Three protons and three neutrons in the 0f7/2 shell with a schematic force: bounds on the lowest I = 1, T = 0 level

Three protons and three neutrons occupy one j = 7/2 orbit, a finite basis of 16 states. In MeV,
H = −2 n₀ + n₂ − 2 n₃ − 2 n₄ − n₅ − 2 n₆ − n₇,
where n_J counts the pairs of angular momentum J = 0, …, 7 (isospin 1 for even J, 0 for odd). Bound E, the lowest of the seven levels with total spin I = 1 and isospin T = 0.

Bounds are rounded outwards (lower ones down, upper ones up), and the certificate's collected terms down. Gaps and percentages come from the printed numbers.

⟨H⟩ depends only on the mean n_J ≥ 0, so minimizing it under any conditions that every state obeys bounds E from below. There are 6·5/2 = 15 pairs, so E ≥ 15·(−2) = −30. Written as a sum over pairs, T² fixes Y = n₀ + n₂ + n₄ + n₆ at T(T + 1)/2 + 3·6·4/8 = 9. Likewise I² fixes X = 2 n₁ + 6 n₂ + 12 n₃ + 20 n₄ + 30 n₅ + 42 n₆ + 56 n₇ at I(I + 1) + 6·4·j(j + 1) = 2 + 378 = 380. These sum rules still give −30.00, at n₃ = 6, n₄ = 35/11 and n₆ = 64/11.

The square of the rank-k multipole operator (k = 2, …, 7) can't be negative. Recoupled into pairs, it is G_k = 6 + 2 Σ R_k(J) n_J ≥ 0, with R_k(J) = −8(−1)^J{7/2 7/2 J; 7/2 7/2 k} (a 6j symbol). The isovector one (k ≥ 1) is G′_k = 18 + 2 (Σ_(J even) − 3 Σ_(J odd)) R_k(J) n_J ≥ 0. The SO(5) quasi-spin Casimir gives n₀ = [(6 − v)(16 − v)/4 + t(t + 1)]/8 at seniority v and reduced isospin t. State counting allows (v, t) = (2, 0), (4, 1) and (6, 0), with n₀ = 7/4, 1 and 0, so n₀ ≤ 7/4.

Of these 14 inequalities the minimum violates two. Each step imposes the violated one that raises the bound most. Bounds come from the unrounded minima.
1. G₄ = 6 + (1386 n₀ + 506 n₁ − 462 n₂ − 606 n₃ + 154 n₄ + 618 n₅ − 462 n₆ + 98 n₇)/693 is −2.42 there. Imposing G₄ ≥ 0 gives E ≥ −29.79, at n₀ ≈ 1.89, n₃ ≈ 5.79, n₆ ≈ 7.11 and n₇ ≈ 0.211. In its place, G′₆ (which was −3.0) would give no gain.
2. G′₃ = 18 − (462 n₀ − 858 n₁ + 22 n₂ + 558 n₃ − 202 n₄ − 18 n₅ + 238 n₆ + 294 n₇)/231 is −7.36 there. Imposing G′₃ ≥ 0 gives E ≥ −29.39, at n₀ ≈ 0.724, n₃ ≈ 5.39, n₄ ≈ 3.03, n₆ ≈ 5.25 and n₇ ≈ 0.614. In its place, n₀ ≤ 7/4 would give −29.75 and G₃ (which was −0.35) would give −29.77.
Now all 14 hold. For a certificate, subtract the conditions with rounded multipliers, collect terms, and give all 15 pairs the lowest coefficient:
H ≥ H − 0.2607 G₄ − 0.05488 G′₃ + 0.5887 (Y − 9) − 0.01528 (X − 380)
≥ −2.0440 − 1.8230 n₀ − 0.4248 n₁ + 1.6760 n₂ − 1.8229 n₃ − 1.8229 n₄ − 1.6952 n₅ − 1.8228 n₆ − 1.8227 n₇
≥ −2.0440 − 15·1.8230 ≥ −29.39.
Leaving out one group at a time, the linear program falls to −29.75 without the G′_k and to −29.49 without the even-rank G_k, and can spare seniority or the odd-rank G_k.

Trial states in this sector bound E from above. One of greatest G₂, with n_J ≈ 0.70, 1.21, 3.96, 1.19, 1.29, 0.61, 3.05, 2.98, gives E ≤ −12.09. The best I = 1, T = 0 vector in 250 determinants (0.1 s), with n_J ≈ 0.52, 0.58, 0.95, 2.96, 3.48, 1.53, 4.04, 0.93, gives E ≤ −23.53. The best vector's excess of 5.86 MeV over −29.39 comes from the certificate's terms (multiplier times value in the unrounded state), led by 3.499·0.951 for n₂ (57%), 0.2607·3.82 for G₄ (17%), 1.3982·0.576 for n₁ (14%), 0.05488·9.66 for G′₃ (9%) and 0.1278·1.53 for n₅ (3%).

For O of the form a†a†a† (T1) or a†a†a (T2), the three-body terms of O†O + OO† ≥ 0 cancel, which leaves 37 matrix conditions on the n_J, of size ≤ 8. Step 2 violates 17, above all T2 at rank 3/2 and isospin 1/2. That one implies 44 n₀ + 102 n₁ + 73 n₂ − 38 n₃ + 17 n₄ + 109 n₅ − 27 n₆ + 12 n₇ ≥ 0, where step 2 has −256, and this cut alone gives −28.16. With all 37, a minimum (uncertified) has n_J ≈ 0.63, 0.74, 0.44, 3.77, 2.28, 1.37, 5.65, 0.12.
conditions | E ≥ | gap | time
sum rules | −30.00 | 176% | <1 ms
linear program | −29.39 | 159% | 2 ms
+ T1 | −28.44 | 133% | 30 ms
+ T2 | −25.72 | 60% | 70 ms
Gaps to the upper bound are shares of the 3.68 MeV of binding below −19.85, the mean energy of all T = 0 states. So −25.72 ≤ E ≤ −23.53 MeV, with the lower bound from the T2 row, whose own certificate isn't printed.

Nearby spins have these numbers of levels, two lower bounds and upper bound.
I | levels | linear program | + T1, T2 | E ≤
1 | 7 | −29.39 | −25.72 | −23.53
2 | 4 | −29.33 | −25.82 | −19.84
3 | 12 | −29.24 | −25.87 | −23.80
4 | 8 | −29.12 | −25.86 | −22.73
5 | 12 | −28.96 | −25.83 | −23.27
6 | 9 | −28.78 | −25.81 | −23.36
7 | 11 | −28.57 | −25.77 | −24.19
8 | 6 | −28.32 | −25.74 | −22.38
A further trial vector, of unrestricted spin, puts the lowest T = 0 level at or below −24.72. Run on all 14 possible spins, listed or not, the linear program excludes none. Adding T1 and T2 leaves I ≤ 13, the least bound among the rest being −24.31 at I = 15.